Weighted cluster bounds for the Hubbard model of poly(1,3-cyclobutadienylene m-phenylene)

An infinite chain of C10H6 units is modelled by one π orbital on each of the sites A, B, C, D, E, F, G, L, M, O (carbon). Each cell's bonds, with the far end's cell offset in brackets, are of five types:
  α: A–B, A–D, B–C, C–D, with t = 2.4
  β: E–F, F–G, with t = 2.4
  γ: E–O, G–L, with t = 2.4
  δ: L–M, M–O, with t = 2.4
  ζ: C–E, G–A(1), with t = 2.2
Coordination numbers are 3 for A, C, E and G, and 2 for B, D, F, L, M and O.

  H = −Σ_bonds t T_ij + Σ_sites (U/2) q_i²,

with T_ij = Σ_σ (c†_iσ c_jσ + h.c.) and q_i = n_i − 1. Here U = 4. Energies are in eV. There is n = 1 electron per site, and e is the ground-state energy per site. How well do clusters of 2 to 8 sites, and stars, bound e from below?

Bounds are rounded outwards (lower ones down, upper ones up), and levels are rounded down unless marked “about”. Unless stated otherwise, gaps and percentages come from the printed numbers.

Single bonds. Sharing each site's terms equally among its bonds writes H as a sum of two-site operators h.
  α, 4 per cell (1 = A, 2 = B): h = −2.4 T_12 + (2/3) q_1² + q_2². With N = 0 to 4 electrons the lowest levels are 5/3, −1.5725, −4.0385, −1.5725 and 5/3.
  β, 2 per cell (1 = E, 2 = F): the same h as α.
  γ, 2 per cell (1 = E, 2 = O): the same h as α.
  δ, 2 per cell (1 = L, 2 = M): h = −2.4 T_12 + (q_1² + q_2²). The levels are 2, −1.4, 1 − 0.2√601 ≥ −3.9031, −1.4 and 2.
  ζ, 2 per cell (1 = C, 2 = E): h = −2.2 T_12 + (2/3)(q_1² + q_2²). The levels are 4/3, −23/15, 2/3 − (2/15)√1114 ≥ −3.7836, −23/15 and 4/3.
The minima add, so e ≥ [4 × (−4.0385) + 2 × (−4.0385) + 2 × (−4.0385) + 2 × (−3.9031) + 2 × (−3.7836)]/10 ≥ −4.7682.

Stars. Give each site its own terms and half of each of its bonds. Its neighbours then enter through a single orbital 2, with hopping ½√(Σt²).
  A and C: Σt² = 2 × 2.4² + 2.2², so h = −√4.09 T_12 + 2 q_1², with lowest level 1 − 0.2√434 ≥ −3.1666 at N = 2.
  B and D: Σt² = 2 × 2.4², so h = −√2.88 T_12 + 2 q_1², with lowest level 1 − 0.2√313 ≥ −2.5384 at N = 2.
  E and G: Σt² = 2 × 2.4² + 2.2², so h = −√4.09 T_12 + 2 q_1², with lowest level 1 − 0.2√434 ≥ −3.1666 at N = 2.
  F: Σt² = 2 × 2.4², so h = −√2.88 T_12 + 2 q_1², with lowest level 1 − 0.2√313 ≥ −2.5384 at N = 2.
  L and O: Σt² = 2 × 2.4², so h = −√2.88 T_12 + 2 q_1², with lowest level 1 − 0.2√313 ≥ −2.5384 at N = 2.
  M: Σt² = 2 × 2.4², so h = −√2.88 T_12 + 2 q_1², with lowest level 1 − 0.2√313 ≥ −2.5384 at N = 2.
So e ≥ [2 × (−3.1666) + 2 × (−2.5384) + 2 × (−3.1666) − 2.5384 + 2 × (−2.5384) − 2.5384]/10 ≥ −2.7897.

Upper bounds come from trial states. Uncorrelated sites, filled at random so as to minimize just the on-site terms, have energy 0. A Hartree–Fock state (local spins up to 0.31, hardly any net spin) gives e ≤ −2.1873. Matrix-product states of bond dimension 16, 40 and 100 give e ≤ −2.2453, −2.2727 and −2.2754. A gap is the distance from a lower bound to −2.2754, relative to the energy 2.2754 gained over the uncorrelated sites.

Anderson's clusters. Averaging a ground state over the lattice's symmetries keeps its energy and gives equivalent terms equal means. The equivalent sites are A ~ C, B ~ D, E ~ G and L ~ O. So if a cluster operator h has the same total coefficient, for each type of term, as one cell of H, then 10e = ⟨h⟩, which is at least the lowest level λ of h over all sectors of particle number and Sᶻ. Particle–hole symmetry makes a chemical potential unnecessary. A cluster's means refer to the lowest state of h, or to a mixture if there are several. Several clusters (I, II, …) may share h, and then their λ add. In equal sharing, each of them counts once for every symmetric copy that it has per cell. The table gives the lower bound on e when each total is shared equally, and when the shares are optimized. Sites are named by position, so B1 is site B of cell 1.
row | sites | shape | bonds | largest sector | equal weights | optimized | gap | seconds
(a) | E0 F0 O0; B0 C0 E0; L0 M0 O0 | path; path; path | 1β 1γ; 1α 1ζ; 2δ | 9 | −3.3964 | −3.3140 | 46% | 0.2
(b) | E0 M0 O0; B0 C0 E0; E0 F0 G0 | path; path; path | 1γ 1δ; 1α 1ζ; 2β | 9 | −3.3516 | −3.3159 | 46% | 0.2
(c) | C0 E0 F0 O0; A0 B0 C0 D0; E0 L0 M0 O0 | star; 4-ring; path | 1β 1γ 1ζ; 4α; 1γ 2δ | 36 | −2.7105 | −2.5308 | 11% | 0.4
(d) | C0 E0 F0 M0 O0; A0 B0 C0 D0 E0; E0 F0 L0 M0 O0 | tree; 4-ring, one dangling site; path | 1β 1γ 1δ 1ζ; 4α 1ζ; 1β 1γ 2δ | 100 | −2.6927 | −2.4794 | 9.0% | 1
(e) | C0 E0 F0 M0 O0; A0 B0 C0 D0 E0; E0 G0 L0 M0 O0 | tree; 4-ring, one dangling site; path | 1β 1γ 1δ 1ζ; 4α 1ζ; 2γ 2δ | 100 | −2.7876 | −2.4688 | 8.5% | 1
(f) | B0 C0 E0 F0 M0 O0; E0 F0 G0 L0 M0 O0; A0 B0 C0 D0 E0 O0 | tree; 6-ring; 4-ring, two dangling sites | 1α 1β 1γ 1δ 1ζ; 2β 2γ 2δ; 4α 1γ 1ζ | 400 | −2.8517 | −2.4641 | 8.3% | 3
(g) | B0 C0 E0 F0 M0 O0; G0 A1 B1 C1 D1 E1; E0 F0 G0 L0 M0 O0 | tree; 4-ring, two dangling sites; 6-ring | 1α 1β 1γ 1δ 1ζ; 4α 2ζ; 2β 2γ 2δ | 400 | −2.9142 | −2.4431 | 7.4% | 3
(h) | B0 C0 E0 F0 L0 M0 O0; A0 B0 C0 D0 E0 F0 G0 | tree; 4-ring, three dangling sites | 1α 1β 1γ 2δ 1ζ; 4α 2β 1ζ | 1225 | −2.7463 | −2.4065 | 5.8% | 6
(i) | B0 C0 D0 E0 F0 M0 O0; C0 E0 F0 G0 L0 M0 O0; A0 B0 C0 D0 E0 F0 O0 | tree; 6-ring, one dangling site; 4-ring, three dangling sites | 2α 1β 1γ 1δ 1ζ; 2β 2γ 2δ 1ζ; 4α 1β 1γ 1ζ | 1225 | −2.5809 | −2.3589 | 3.7% | 15
(j) | A0 B0 C0 D0 E0 F0 M0 O0; C0 E0 F0 G0 L0 M0 O0 A1 | 4-ring, four dangling sites; 6-ring, two dangling sites | 4α 1β 1γ 1δ 1ζ; 2β 2γ 2δ 2ζ | 4900 | −2.4699 | −2.3380 | 2.8% | 23
With equal weights (e), (f), (g) and (h) each lose to some smaller cluster. Optimized, (e) with 5 sites beats every equal-weight row.

Number the sites as listed, from 1. Row (a) has bonds β 12, γ 13 in I, α 12, ζ 23 in II and δ 12 23 in III. Its optimized weights round to
  h on I = −4.8 T_12 − 4.8 T_13 + 4.16 q_1² + 2 q_2² + 1.98 q_3².
  h on II = −9.6 T_12 − 4.4 T_23 + 4 q_2² + 4 q_1² − 0.16 q_3².
  h on III = −4.8(T_12 + T_23)/2 + 2.02(q_1² + q_3²)/2 + 2 q_2².
With 0, 1, 2, … electrons the lowest levels are about 8.14, −1.81, −9.34, −10.379, −9.34, −1.81, 8.14 on I; 7.84, −6.45, −17.546, −17.549, −17.546, −6.45, 7.84 on II; 4.02, −0.92, −4.68, −5.213, −4.68, −0.92, 4.02 on III. The proved minima give e ≥ [−10.3788 − 17.5493 − 5.2128]/10 ≥ −3.3141. A separate certificate, not shown, has less rounded coefficients, and its own minima over all particle numbers give −3.3140.

Row (e) has bonds β 23, γ 25, δ 45, ζ 12 in I, α 12 14 23 34, ζ 35 in II and γ 15 23, δ 34 45 in III. Its optimized weights round to
  h on I = −4.8 T_23 − 3.84 T_25 − 0.26 T_45 − 3.77 T_12 + 0.23 q_1² + 4.28 q_2² + 2 q_3² + 0.98 q_5² − 0.19 q_4².
  h on II = −4.36(T_12 + T_14)/2 − 5.24(T_23 + T_34)/2 − 0.63 T_35 + 1.25 q_1² + 2.52 q_3² + 4(q_2² + q_4²)/2 − 0.28 q_5².
  h on III = −0.96(T_15 + T_23)/2 − 4.54(T_34 + T_45)/2 + 3.02(q_3² + q_5²)/2 + 2.19 q_4².
The levels are about 7.30, −2.85, −10.51, −11.45, −11.817, −11.823, −11.817, −11.45, −10.51, −2.85, 7.30 on I; 7.49, 0.61, −5.38, −6.51, −7.658, −7.659, −7.658, −6.51, −5.38, 0.61, 7.49 on II; 5.21, 0.11, −3.77, −4.80, −5.205, −5.206, −5.205, −4.80, −3.77, 0.11, 5.21 on III. The proved minima give e ≥ [−11.8231 − 7.6589 − 5.2063]/10 ≥ −2.4689. A separate certificate with less rounded coefficients gives −2.4688.

Row (g) has bonds α 12, β 34, γ 36, δ 56, ζ 23 in I, α 23 25 34 45, ζ 12 46 in II and β 12 23, γ 16 34, δ 45 56 in III. Its optimized weights round to
  h on I = −0.07 T_12 − 4.43 T_34 − 3.69 T_36 − 0.27 T_56 − 3.24 T_23 + 0.19 q_2² − 0.01 q_1² + 4.09 q_3² + 1.53 q_4² + 0.99 q_6² − 0.17 q_5².
  h on II = −9.53(T_23 + T_25 + T_34 + T_45)/4 − 1.16(T_12 + T_46)/2 + 3.81(q_2² + q_4²)/2 + 4.01(q_3² + q_5²)/2 − 0.04(q_1² + q_6²)/2.
  h on III = −0.37(T_12 + T_23)/2 − 1.11(T_16 + T_34)/2 − 4.53(T_45 + T_56)/2 − 0.05(q_1² + q_3²)/2 + 0.47 q_2² + 3.01(q_4² + q_6²)/2 + 2.17 q_5².
The levels are about 6.62, −2.75, −9.72, −10.54, −10.849, −10.896, −10.896, −10.896, −10.849, −10.54, −9.72, −2.75, 6.62 on I; 7.78, 1.04, −4.95, −6.28, −7.48, −7.817, −7.817, −7.817, −7.48, −6.28, −4.95, 1.04, 7.78 on II; 5.60, 0.51, −3.37, −4.45, −5.04, −5.50, −5.717, −5.50, −5.04, −4.45, −3.37, 0.51, 5.60 on III. The proved minima give e ≥ [−10.8965 − 7.8172 − 5.7173]/10 = −2.4431.

Row (h) has bonds α 12, β 34, γ 37, δ 56 67, ζ 23 in I and α 12 14 23 34, β 56 67, ζ 35 in II. In its certificate, h is the sum over rows of the coefficient times the average of the operators.
operators | equal share | mean at equal shares (uncertified) | optimized coefficient, rounded
T_ij on α bonds, total −9.6:
  I: T_12 | 1/3 | 1.80 | −0.01
  II: T_12, T_14 | 1/3 | 1.15 | −4.03
  II: T_23, T_34 | 1/3 | 0.76 | −5.56
T_ij on β bonds, total −4.8:
  I: T_34 | 1/2 | 0.86 | −3.7
  II: T_56 | 1/4 | 0.89 | −0.8
  II: T_67 | 1/4 | 1.69 | −0.3
T_ij on δ bonds, total −4.8:
  I: T_56 | 1/2 | 1.68 | −1.69
  I: T_67 | 1/2 | 0.76 | −3.11
T_ij on ζ bonds, total −4.4:
  I: T_23 | 2/3 | 0.66 | −3.07
  II: T_35 | 1/3 | 1.47 | −1.33
q_i² on A and C, total 4:
  I: q_2² | 1/2 | 0.38 | −0.12
  II: q_1² | 1/4 | 0.39 | 0.93
  II: q_3² | 1/4 | 0.41 | 3.19
q_i² on B and D, total 4:
  I: q_1² | 1/2 | 0.36 | 0
  II: q_2², q_4² | 1/2 | 0.30 | 4
q_i² on E and G, total 4:
  I: q_3² | 1/2 | 0.43 | 4.02
  II: q_5² | 1/4 | 0.38 | 0.1
  II: q_7² | 1/4 | 0.33 | −0.12
q_i² on F, total 2:
  I: q_4² | 2/3 | 0.17 | 0.89
  II: q_6² | 1/3 | 0.38 | 1.11
q_i² on L and O, total 4:
  I: q_5² | 1/2 | 0.31 | −0.16
  I: q_7² | 1/2 | 0.41 | 4.16
The terms that leave no choice add −4.8 T_37 + 2 q_6² on I.
The levels are about 10.79, 0.16, −8.28, −11.93, −14.75, −14.970, −14.988, −14.992, −14.988, −14.970, −14.75, −11.93, −8.28, 0.16, 10.79 on I; 9.21, 1.92, −4.17, −5.94, −7.43, −8.50, −9.075, −9.072, −9.075, −8.50, −7.43, −5.94, −4.17, 1.92, 9.21 on II. The proved minima give e ≥ [−14.9925 − 9.0755]/10 = −2.4068. A separate certificate with less rounded coefficients gives −2.4065. Equal weights let ⟨T_12⟩ in I exceed ⟨T_23⟩ in II by 1.04, and the optimum brings both to about 0.96.

Reweighting (h) gains 0.3398, or 72% of its gap at equal weights. By the unrounded bounds of separate runs, reweighting only T_ij gives 67% of that gain and only q_i² gives 12%.

The gap 0.1311 of (h) splits among the terms of H by the difference of their uncertified means:
term | coefficient per site | mean in the bound | in the best trial state | part of the gap
T_ij on α bonds | −0.96 | 0.9559 | 0.9223 | 0.032
T_ij on β bonds | −0.48 | 1.1939 | 1.1938 | 0.00005
T_ij on γ bonds | −0.48 | 1.0775 | 1.1548 | −0.037
T_ij on δ bonds | −0.48 | 1.2770 | 1.2900 | −0.006
T_ij on ζ bonds | −0.44 | 1.0817 | 0.7804 | 0.133
q_i² on A and C | 0.4 | 0.3474 | 0.3251 | −0.009
q_i² on B and D | 0.4 | 0.2735 | 0.2557 | −0.007
q_i² on E and G | 0.4 | 0.4133 | 0.4063 | −0.003
q_i² on F | 0.2 | 0.2963 | 0.3783 | 0.016
q_i² on L and O | 0.4 | 0.3475 | 0.3803 | 0.013
q_i² on M | 0.2 | 0.3921 | 0.3859 | −0.001

Result: −2.3380 ≤ e ≤ −2.2754 eV, a gap of 2.8%. The lower bound comes from row (j), by a separate certificate that is not shown. The best mean-field energy found, −2.1873, is too high by 0.0881 to 0.1507.